Replacing the long-range repulsion in a C₁₂H₁₂ hydrocarbon with one hexagon by a short-range lower bound

The molecule is C₁₂H₁₂, with the SMILES C=CC(=C)c1ccc(C=C)cc1. Its 12 carbons, numbered in that order, have one π orbital each, and the 12 bonds are 1–2–3–4, 5–6–7–8–9–10, 11–12, 3–5, 5–12 and 8–11. The Hamiltonian is H = −t Σ hᵢⱼ + U Σ nᵢ↑nᵢ↓ + Σ Vᵢⱼ(nᵢ − 1)(nⱼ − 1), where hᵢⱼ = Σσ (c†ᵢσ cⱼσ + h.c.) hops along a bond. Here t = 2.4 eV and U = 8 eV. The geometry is idealized as flat, with bonds of 1.4 Å, regular rings, radial bonds from the rings and 120° angles in the chains; 1–2–3–5, 2–3–5–6 and 11–8–9–10 are trans. The last sum has each pair of atoms once. At r Å apart, Vᵢⱼ is the screened form U/(2√(1 + 0.6117r²)) rounded to 0.01 eV, which at the shortest distances gives 2.70 eV at 1.40 Å, 1.87 eV at 2.42 Å and 1.66 eV at 2.80 Å.

E₀ is the lowest energy of this finite Pariser–Parr–Pople model with 12 π electrons. How much of the repulsion can a short-range model keep, while staying below it as an operator?

Bounds are rounded outwards (lower ones down, upper ones up), and the uniform repulsion W is rounded down. Errors come from the printed numbers.

Up to one-body terms the repulsion is ½Σᵢⱼ Vᵢⱼnᵢnⱼ, with Vᵢᵢ = U. Some of its rows are:
atom 1: 8.00, 2.70, 1.87, 1.66, 1.31, 1.02, 0.82, 0.78, 0.65, 0.58, 0.89, 1.16
atom 2: 2.70, 8.00, 2.70, 1.87, 1.87, 1.31, 1.02, 0.98, 0.78, 0.68, 1.16, 1.66
atom 3: 1.87, 2.70, 8.00, 2.70, 2.70, 1.87, 1.31, 1.16, 0.89, 0.78, 1.31, 1.87
atom 4: 1.66, 1.87, 2.70, 8.00, 1.87, 1.66, 1.16, 0.98, 0.78, 0.72, 1.02, 1.31
atom 5: 1.31, 1.87, 2.70, 1.87, 8.00, 2.70, 1.87, 1.66, 1.16, 0.98, 1.87, 2.70
atom 6: 1.02, 1.31, 1.87, 1.66, 2.70, 8.00, 2.70, 1.87, 1.31, 1.16, 1.66, 1.87

Put xᵢ = nᵢ − 1, so that Σxᵢ = 0; all eigenvalues below are on such neutral vectors. If V − W is positive semidefinite on them, dropping ½x·(V − W)x can only lower the energy. This is Onsager's argument, and it leaves the repulsion W and a one-body potential. The simpler model's ground state, tried in the full H, also gives an upper bound. A uniform on-site W can be as large as V's least eigenvalue, 4.589 eV, whose charge pattern is (0.08, −0.20, 0.39, −0.15, −0.50, 0.33, −0.29, 0.36, −0.15, 0.07, −0.27, 0.33). With W = 4.58 eV, the dropped term's mean in H's numerical ground state is spread over V's eigenvectors as follows.

eigenvalue v | ⟨x²⟩ along it | ½(v − 4.58)⟨x²⟩
4.589 | 0.6272 | 0.003
4.725 | 0.5431 | 0.039
4.950 | 0.5201 | 0.096
5.045 | 0.4847 | 0.113
5.267 | 0.4702 | 0.162
5.582 | 0.4431 | 0.222
6.171 | 0.2577 | 0.205
6.639 | 0.1658 | 0.171
7.393 | 0.1949 | 0.274
8.475 | 0.0823 | 0.160
11.685 | 0.0498 | 0.177

A small semidefinite program then chooses, for each of three ranges, a W that is positive semidefinite on neutral vectors and makes that mean nearly least, and V − W ⪰ 0 is checked exactly after rounding. The longest-ranged W is not shown. The table has each entry where some W isn't 0.

atom or pair | V | W on-site | W up to one bond
1 | 8.00 | 5.10 | 6.33
2 | 8.00 | 4.89 | 5.81
3 | 8.00 | 3.89 | 5.26
4 | 8.00 | 5.77 | 5.73
5 | 8.00 | 4.73 | 5.04
6 | 8.00 | 4.31 | 5.76
7 | 8.00 | 5.10 | 5.88
8 | 8.00 | 3.75 | 5.29
9 | 8.00 | 5.14 | 5.82
10 | 8.00 | 5.04 | 6.42
11 | 8.00 | 5.35 | 5.77
12 | 8.00 | 4.28 | 5.73
1–2 | 2.70 | 0 | 0.90
2–3 | 2.70 | 0 | 0.41
3–4 | 2.70 | 0 | 0.35
3–5 | 2.70 | 0 | 0.33
5–6 | 2.70 | 0 | 0.42
5–12 | 2.70 | 0 | 0.39
6–7 | 2.70 | 0 | 0.84
7–8 | 2.70 | 0 | 0.50
8–9 | 2.70 | 0 | 0.41
8–11 | 2.70 | 0 | 0.50
9–10 | 2.70 | 0 | 1.00
11–12 | 2.70 | 0 | 0.83

Each interacting model's energy is certified by Barta's inequality in Lieb's cone of spin-reflection-positive states, in about 5.0 s. The best determinant found, which breaks spin symmetry with |n↑ − n↓| up to 0.66, gives −20.710 eV, which is 2.625 eV above the last row's upper bound. Errors are measured from that bound, as shares of this correlation energy.

W | largest eigenvalue of V − W | dropped term's mean in H's state | Σ⟨nᵢ↑nᵢ↓⟩ in the simpler model | E₀ ≥ | E₀ ≤ | lower bound's error
none (Hartree) | 11.69 | 10.413 | 3.00 | −36.694 | −20.336 | 509%
uniform on-site | 7.11 | 1.622 | 2.09 | −25.073 | −23.207 | 66%
on-site | 6.93 | 1.329 | 2.04 | −24.759 | −23.230 | 54%
up to one bond | 4.95 | 0.552 | 1.97 | −23.907 | −23.313 | 22%
up to two bonds | 4.92 | 0.317 | 1.95 | −23.664 | −23.323 | 13%
all of V | 0.00 | 0.000 | 1.92 | −23.336 | −23.335 | –

Cutting V off in the fluctuations x, while keeping the one-body potential, isn't safe. Taking U alone or U and the bonds' Vᵢⱼ as W leaves least eigenvalues of −3.41 and −4.05 eV in V − W, and gives energies of about −19.010 and −23.196 eV, both above E₀.